Random pinning in a harmonic three-dimensional Lieb lattice: the zero-point energy

Atoms of mass 1 (A) and 2 (B) on the infinite three-dimensional Lieb lattice (A sites at the corners of cubes and B sites on their edges) have one displacement x each. An A site (1/4 of all) has 6 neighbours, and a B site has 2 neighbours. A bond costs ½K(x_i − x_j)², with K = 1, and each B site has a tether x². Independently, with probability 1/2, each tether is removed.
Bound the quantum ground-state energy per atom, e, with ħ = 1.

Bounds and ranges, including those in percent, are rounded outwards (lower ends down, upper ends up). Gaps and other percentages come from the printed bounds.

Let ξ = 1 or 0 be the factor on a tether's stiffness, so that ξ_k = ⟨ξᵏ⟩ = 1/2 for every k ≥ 1. With D the force-constant matrix in mass-weighted coordinates, e = ½ tr √D per atom. This is 0.820974 to 0.820975 if every ξ = 1, and 0.652334 to 0.652377 if every ξ = 0. It is jointly concave in the ξ's and, as a trace norm, jointly convex in their square roots. By Jensen's inequality, the uniform crystal with ξ = 1/2 gives e ≤ 0.7458, and that with ξ = 1/4 = ⟨√ξ⟩² gives e ≥ 0.7023. Raising one ξ lowers D^(−1/2), and with it the slope of e in any other, so e is also concave in the probability. Two pure domains thus give e ≥ 1/2 × 0.820974 + 1/2 × 0.652334 ≥ 0.7366.

At most μ₀ = 1 mode per atom can have ω > 0. The moments μ_k = tr Dᵏ per atom are sums over closed walks on the atoms. Staying has the weight 6/m on A and (2 + 2ξ)/m on B, and stepping along a bond −K/m. Using one tether j times brings a factor ξ_j:
μ₁ = 9/4 + ¾ξ₁ = 21/8
μ₂ = 45/4 + (3/2)ξ₁ + ¾ξ₂ = 99/8
μ₃ = 141/2 + (9/2)ξ₁ + (9/4)ξ₂ + ¾ξ₃ = 297/4
μ₄ = 459 + 27ξ₁ + (15/2)ξ₂ + 3ξ₃ + ¾ξ₄ = 3825/8

Now 2e sums ω over the modes, and μ_k sums ω²ᵏ. By Hölder's inequality, e ≤ ½√(μ₀μ₁) ≤ 0.8101 and e ≥ ½√(μ₁³/μ₂) ≥ 0.6044. Polynomials that are nonnegative for ω ≥ 0 and have no odd power beyond ω, summed over the modes, do better:
(ω − 1)²(ω − 2.5)²(ω² + 7ω + 14.75) = ω⁶ − 17ω⁴ + 138.1875ω² − 214.375ω + 92.1875 ≥ 0, so 428.75e ≤ 92.1875μ₀ + 138.1875μ₁ − 17μ₂ + μ₃, or e ≤ 0.7436.
ω(ω − 1.5)²(ω − 2.5)²(316ω³ + 2528ω² + 7201ω + 7680) = 316ω⁸ − 5597ω⁶ + 36387.25ω⁴ − 129135.9375ω² + 108000ω ≥ 0, so 216000e ≥ 129135.9375μ₁ − 36387.25μ₂ + 5597μ₃ − 316μ₄, or e ≥ 0.7091.

Such polynomials with n double roots need the moments up to μ_2n, and the best roots are Gauss nodes. The moments are exact, from an expansion in the fluctuations of ξ with the listed number of terms.
n | μ_2n/μ_(2n−1) | terms | e ≥ | e ≤ | gap/upper bound | seconds from n − 1 to n
2 | 6.44 | 35 | 0.7203 | 0.7429 | 3.0% | 0.003
3 | 6.61 | 107 | 0.7297 | 0.7382 | 1.2% | 0.004
4 | 6.64 | 301 | 0.73572 | 0.73757 | 0.25% | 0.005
5 | 6.65 | 797 | 0.73652 | 0.73733 | 0.11% | 0.009
6 | 6.66 | 2154 | 0.737018 | 0.737298 | 0.038% | 0.02
8 | 6.69 | 14614 | 0.737223 | 0.737275 | 0.0071% | 0.1
10 | 6.71 | 97969 | 0.737262 | 0.737272 | 0.0014% | 0.9
In all, 0.737262 ≤ e ≤ 0.737272.

The random mixture lies 0.079% to 0.084% above two pure domains. At other probabilities, with n = 12:
probability | μ₁ | μ₂ | e ≥ | e ≤ | excess over domains
0.1 | 2.925 | 13.275 | 0.804301 | 0.804302 | 0.023% to 0.024%
0.25 | 2.8125 | 12.9375 | 0.779232 | 0.779233 | 0.052% to 0.054%
0.75 | 2.4375 | 11.8125 | 0.695017 | 0.695030 | 0.070% to 0.078%
0.9 | 2.325 | 11.475 | 0.669469 | 0.669505 | 0.03% to 0.05%